Counting the bound states of the well r e^(−r) − r e^(−4r)

In the continuum in three dimensions, H = −∇² + V(r) (ħ = 1, mass ½), with V(r) = −60(r e^(−r) − r e^(−4r)). For E = 0, −5 and −12, limit the number N(ℓ) of levels below E with angular momentum ℓ, and the total Σ(2ℓ + 1)N(ℓ).

Limits and their constants are rounded outwards to the digits shown (lower ones down, upper ones up), before being turned into whole counts. The tables' limits and the percentages come from the printed numbers.

In t = ln r, N(ℓ) counts the levels of −d²/dt² − q below −λ², where λ = ℓ + ½ and q = r²(E − V). At E = 0, q = 60r³(1 − e^(−3r))e^(−r), which peaks at r ≈ 3.0. As q ≤ 80.65 ≤ 9.5², only ℓ ≤ 8 can count (Hardy). Each nodal interval needs its own share of ∫q₊^p dt, where q₊ = max(q, 0) (Bargmann for p = 1, otherwise Glaser–Martin–Grosse–Thirring):
∫q₊ dt = 945/8 ≈ 118.13, times 1/2, gives N ≤ 59.07/λ
∫q₊² dt = 6696.35194921875, times 3/16, gives N ≤ 1256/λ³
∫q₊⁴ dt ≈ 3.0688×10⁷, times 945/8192, gives N ≤ 3541000/λ⁷
Solvable wells in t, with y ∝ r^b, give both limits. Morse's c + A(2y − y²) has ⌈(√A − √(λ² − c))/|b| − ½⌉ levels. Pöschl and Teller's c + Ay/(1 + y)² has ⌈(√(A + b²/4) − 2√(λ² − c))/b − ½⌉ levels. A negative count means none. Interval arithmetic proves:
(a) Aimed at ℓ = 6, y = √(r/3) allows q ≥ −331.6 + 410(2y − y²), so N ≥ ⌈39.996 − 2√(λ² + 331.6)⌉.
(b) Aimed at ℓ = 0, y = (r/2.6)^(5/2) allows q ≥ −7.79 + 320y/(1 + y)², so N ≥ ⌈6.672 − 4√(λ² + 7.79)/5⌉.
(c) Aimed at ℓ = 6, y = (r/2.9)³ allows q ≤ 15.26 + 276y/(1 + y)², so N ≤ ⌈5.061 − 2√(λ² − 15.26)/3⌉ for λ² > 15.26.
(d) Aimed at ℓ = 0, y = (r/2.9)^(5/2) allows q ≤ 344y/(1 + y)², so N ≤ ⌈6.936 − 4λ/5⌉.
The table has the three integral limits that depend on λ, which are to be rounded down, and the lettered ones, which are to be rounded up. Then come the range that all the limits prove, and the true N from a validated node count.
ℓ | p=1 | p=2 | p=4 | (a) | (b) | (c) | (d) | proved | N
0 | 118.2 | 10100 | 454000000 | 3.56 | 4.40 | none | 6.54 | 5–7 | 6
1 | 39.4 | 373 | 208000 | 3.45 | 4.13 | none | 5.74 | 5–6 | 5
2 | 23.7 | 80.4 | 5810 | 3.23 | 3.67 | none | 4.94 | 4–5 | 5
3 | 16.9 | 29.3 | 551 | 2.90 | 3.09 | none | 4.14 | 4–5 | 4
4 | 13.2 | 13.8 | 94.8 | 2.48 | 2.43 | 3.58 | 3.34 | 3–4 | 3
5 | 10.8 | 7.55 | 23.3 | 1.95 | 1.73 | 2.48 | 2.54 | 2–3 | 3
6 | 9.09 | 4.58 | 7.23 | 1.32 | 1.01 | 1.60 | 1.74 | 2 | 2
7 | 7.88 | 2.98 | 2.66 | 0.60 | 0.27 | 0.80 | 0.94 | 1 | 1
8 | 6.95 | 2.05 | 1.11 | −0.20 | −0.49 | 0.03 | 0.14 | 0–1 | 0
The total, 175, is bracketed by 5 + 15 + 20 + 28 + 27 + 22 + 26 + 15 = 158 and 7 + 18 + 25 + 35 + 36 + 33 + 26 + 15 + 17 = 212. For ℓ ≤ 8, Bargmann alone allows 1013, and all the integrals 755. Numerically, as λ rises from ½, N drops at λ ≈ 1.22, 2.91, 4.41, 5.80, 7.11 and 8.38. These have Σλ ≈ 29.83 and Σλ³ ≈ 1255, which are 50% and 99.9% of their Lieb–Thirring limits, 59.07 and 1256.

At E = −5, q = −5r² + 60r³e^(−r) − 60r³e^(−4r), which peaks at r ≈ 2.3 and vanishes at 0.217 and 3.83. As q ≤ 46.68 ≤ 7.5², only ℓ ≤ 6 can count. The integrals are about 49.815, 1673.5 and 2605400, so N ≤ 24.91/λ, 313.8/λ³ and 300600/λ⁷.
(a) Aimed at ℓ = 4, y = (r/2.3)^(5/4) allows q ≥ −29.57 + 76(2y − y²), so N ≥ ⌈6.474 − 4√(λ² + 29.57)/5⌉.
(b) Aimed at ℓ = 0, y = (r/2.4)^(3/2) allows q ≥ −8.74 + 52(2y − y²), so N ≥ ⌈4.307 − 2√(λ² + 8.74)/3⌉.
(c) Aimed at ℓ = 4, y = (r/2.1)⁴ allows q ≤ 8.07 + 180y/(1 + y)², so N ≤ ⌈2.892 − √(λ² − 8.07)/2⌉ for λ² > 8.07.
(d) Aimed at ℓ = 0, y = (r/2.1)³ allows q ≤ 200y/(1 + y)², so N ≤ ⌈4.241 − 2λ/3⌉.
ℓ | p=1 | p=2 | p=4 | (a) | (b) | (c) | (d) | proved | N
0 | 49.9 | 2520 | 38500000 | 2.10 | 2.30 | none | 3.91 | 3–4 | 3
1 | 16.7 | 92.98 | 17600 | 1.96 | 2.09 | none | 3.25 | 3–4 | 3
2 | 9.97 | 20.1 | 493 | 1.68 | 1.72 | none | 2.58 | 2–3 | 2
3 | 7.12 | 7.32 | 46.8 | 1.30 | 1.25 | 1.87 | 1.91 | 2 | 2
4 | 5.54 | 3.45 | 8.05 | 0.82 | 0.71 | 1.15 | 1.25 | 1–2 | 1
5 | 4.53 | 1.89 | 1.98 | 0.28 | 0.14 | 0.54 | 0.58 | 1 | 1
6 | 3.84 | 1.15 | 0.62 | −0.31 | −0.46 | −0.03 | −0.09 | 0 | 0
The total, 56, is bracketed by 3 + 9 + 10 + 14 + 9 + 11 = 56 and 4 + 12 + 15 + 14 + 18 + 11 = 74.

At E = −12, q = −12r² + 60r³e^(−r) − 60r³e^(−4r), which peaks at r ≈ 1.7 and vanishes at 0.425 and 2.54. As q ≤ 18.86 ≤ 4.5², only ℓ ≤ 3 can count. The integrals are about 15.807, 217.48 and 55434, so N ≤ 7.904/λ, 40.78/λ³ and 6395/λ⁷.
(a) Aimed at ℓ = 2, y = (r/1.7)^(3/2) allows q ≥ −12.8 + 31(2y − y²), so N ≥ ⌈3.211 − 2√(λ² + 12.8)/3⌉.
(b) Aimed at ℓ = 0, y = (r/1.8)² allows q ≥ −2.59 + 20(2y − y²), so N ≥ ⌈1.736 − √(λ² + 2.59)/2⌉.
(c) Aimed at ℓ = 0, y = (r/1.6)⁴ allows q ≤ 92y/(1 + y)², so N ≤ ⌈1.950 − λ/2⌉.
ℓ | p=1 | p=2 | p=4 | (a) | (b) | (c) | proved | N
0 | 15.9 | 327 | 819000 | 0.80 | 0.89 | 1.70 | 1–2 | 2
1 | 5.27 | 12.1 | 375 | 0.62 | 0.63 | 1.20 | 1–2 | 1
2 | 3.17 | 2.61 | 10.5 | 0.30 | 0.24 | 0.70 | 1 | 1
3 | 2.26 | 0.96 | 0.994 | −0.13 | −0.20 | 0.20 | 0 | 0
The total, 10, is bracketed by 1 + 3 + 5 = 9 and 2 + 6 + 5 = 13.